Relaxation rate of a kinetically constrained three-state chain

In equilibrium the sites of an infinite chain independently hold 0, 1 or 2, with probabilities 1/4, 1/2 and 1/4. Site i is redrawn at rate 1 in the surroundings 0·0, 0·1, 1·0, 1·1, 2·1 (the dot is site i), and is frozen otherwise. Bound the generator's gap Δ.

All bounds are rounded outwards (lower ones down, upper ones up). The percentage width comes from the printed bounds, as does the percentage after “at least”, which is rounded down.

Minus the generator is H = Σhᵢ, where hᵢ = g(1 − average over site i), and the rate g depends on the context, which is written with a dot for that site. A site with 1 on its right is always mobile, so that string can spread to free any site, and only constants are invariant.

On 2 free sites (in parentheses) between fixed ones, the slowest blocks of H are
2(00,01,02,10,11,12,21)0: [[3,−2,−1,0,0,0,0], [−1,5,−1,0,−2,0,−1], [−1,−2,3,0,0,0,0], [0,0,0,3,−2,−1,0], [0,−1,0,−1,4,−1,−1], [0,0,0,−1,−2,3,0], [0,−1,0,0,−2,0,3]]/4, characteristic polynomial x(x − 1)²(8x² − 16x + 7)(2x² − 4x + 1), eigenvalues 0, (2 − √2)/2, (4 − √2)/4, 1 (×2), (4 + √2)/4, …
2(00,01,02,10,11,12,20,21,22)1: [[3,−2,−1,0,0,0,0,0,0], [−1,5,−1,0,−2,0,0,−1,0], [−1,−2,3,0,0,0,0,0,0], [0,0,0,3,−2,−1,0,0,0], [0,−1,0,−1,4,−1,0,−1,0], [0,0,0,−1,−2,3,0,0,0], [0,0,0,0,0,0,3,−2,−1], [0,−1,0,0,−2,0,−1,5,−1], [0,0,0,0,0,0,−1,−2,3]]/4, characteristic polynomial x(x − 1)⁴(2x² − 4x + 1)², eigenvalues 0, (2 − √2)/2 (×2), 1 (×4), (2 + √2)/2 (×2)

Upper bounds. A test function Σₓe^(ikx)uₓ gives Δ ≤ f/S, its Dirichlet form over its variance, per site. Below, [w] is 1 where the string w occurs and 0 elsewhere. For u = [222] at k = 0, f sums probability × rate × |change|² over one direction of each move that contributes: 22(2→0)1 1/128 × 1/4 × 1; 22(2→1)1 1/128 × 1/2 × 1. S is the Fourier sum of the covariances at all distances. The best few distinct bounds from each length of string, with k the best multiple of π/2 or π/3 for each u:
u | mean | covariance at distance 0, 1, … | k | S | f | Δ ≤
[0] | 1/4 | 3/16 | 0 | 3/16 | 33/256 | 11/16
[12] | 1/8 | 7/64, −1/64 | π | 9/64 | 9/128 | 1/2
[22] | 1/16 | 15/256, 3/256 | 0 | 21/256 | 3/128 | 2/7
[122] | 1/32 | 31/1024, −1/1024, −1/1024 | π/2 | 33/1024 | 3/256 | 4/11
[222] | 1/64 | 63/4096, 15/4096, 3/4096 | 0 | 99/4096 | 3/512 | 8/33
Optimizing u on 1, 2, 3, 4, 5 sites (2, 6, 18, 54, 162 parameters, 0.1 s) gives Δ ≤ 11/16, 0.263, 0.137, 0.103, 0.0883 at k = 0.

Lower bounds. Let εₘ be the least nonzero level of m consecutive terms with the worst fixed boundary. Terms more than 1 apart commute, so their products are ≥ 0, and ‖h‖ ≤ 1. Squaring the block and adding its translates, as Knabe did, then gives Δ ≥ (mεₘ − 1)/(m − 1), which no length below makes positive. More flexibly, a semidefinite program makes Σᵢⱼhᵢhⱼ/(m − |i − j|) − γΣhᵢ/m + Y⊗1 − 1⊗Y ≥ 0 on the block, where Y acts on the excited states of m − 1 terms, within each class of strings that they connect. Over all translates Y cancels and only distant products are missing, so H² ≥ γH and Δ ≥ γ.
m | largest matrix | εₘ ≥ | that boundary | unknowns in Y | γ | seconds
2 | 9 | 0.2928 | 2…0 | 15 | fails (≈ −0.24) | 0.02
3 | 27 | 0.1539 | 2…1 | 200 | 0.0193 | 0.1
4 | 81 | 0.1148 | 2…1 | 2012 | 0.0437 | 3
5 | 243 | 0.0955 | 2…1 | – | not run | 0.2

What mattered at m = 3. Each version of that inequality is limited by a worst block state (uncertified), whose products at distance 0, 1, … add up to about the best γ, in units of its energy. With Y = 0 it has 23, 54, 23% of its energy on successive terms, whereas Y forces equal shares.
version | % of its energy in the leading contexts | products by distance | γ
Y = 0 | 2·1: 80, 0·1: 11, 1·1: 7, 1·0: 1, the rest: 1 | 1.000, −1.290, 0.086 | none
no products beyond distance 1 | 2·1: 65, 1·1: 18, 1·0: 7, 0·1: 7, the rest: 3 | 1.000, −1.199 | none
full | 2·1: 76, 0·1: 9, 1·1: 7, 0·0: 5, the rest: 3 | 1.0000, −1.0635, 0.0829 | 0.0193

So 0.0437 ≤ Δ ≤ 0.0883, a width of 51% of the upper bound. The level ε₅ exceeds Δ by at least 8.1%.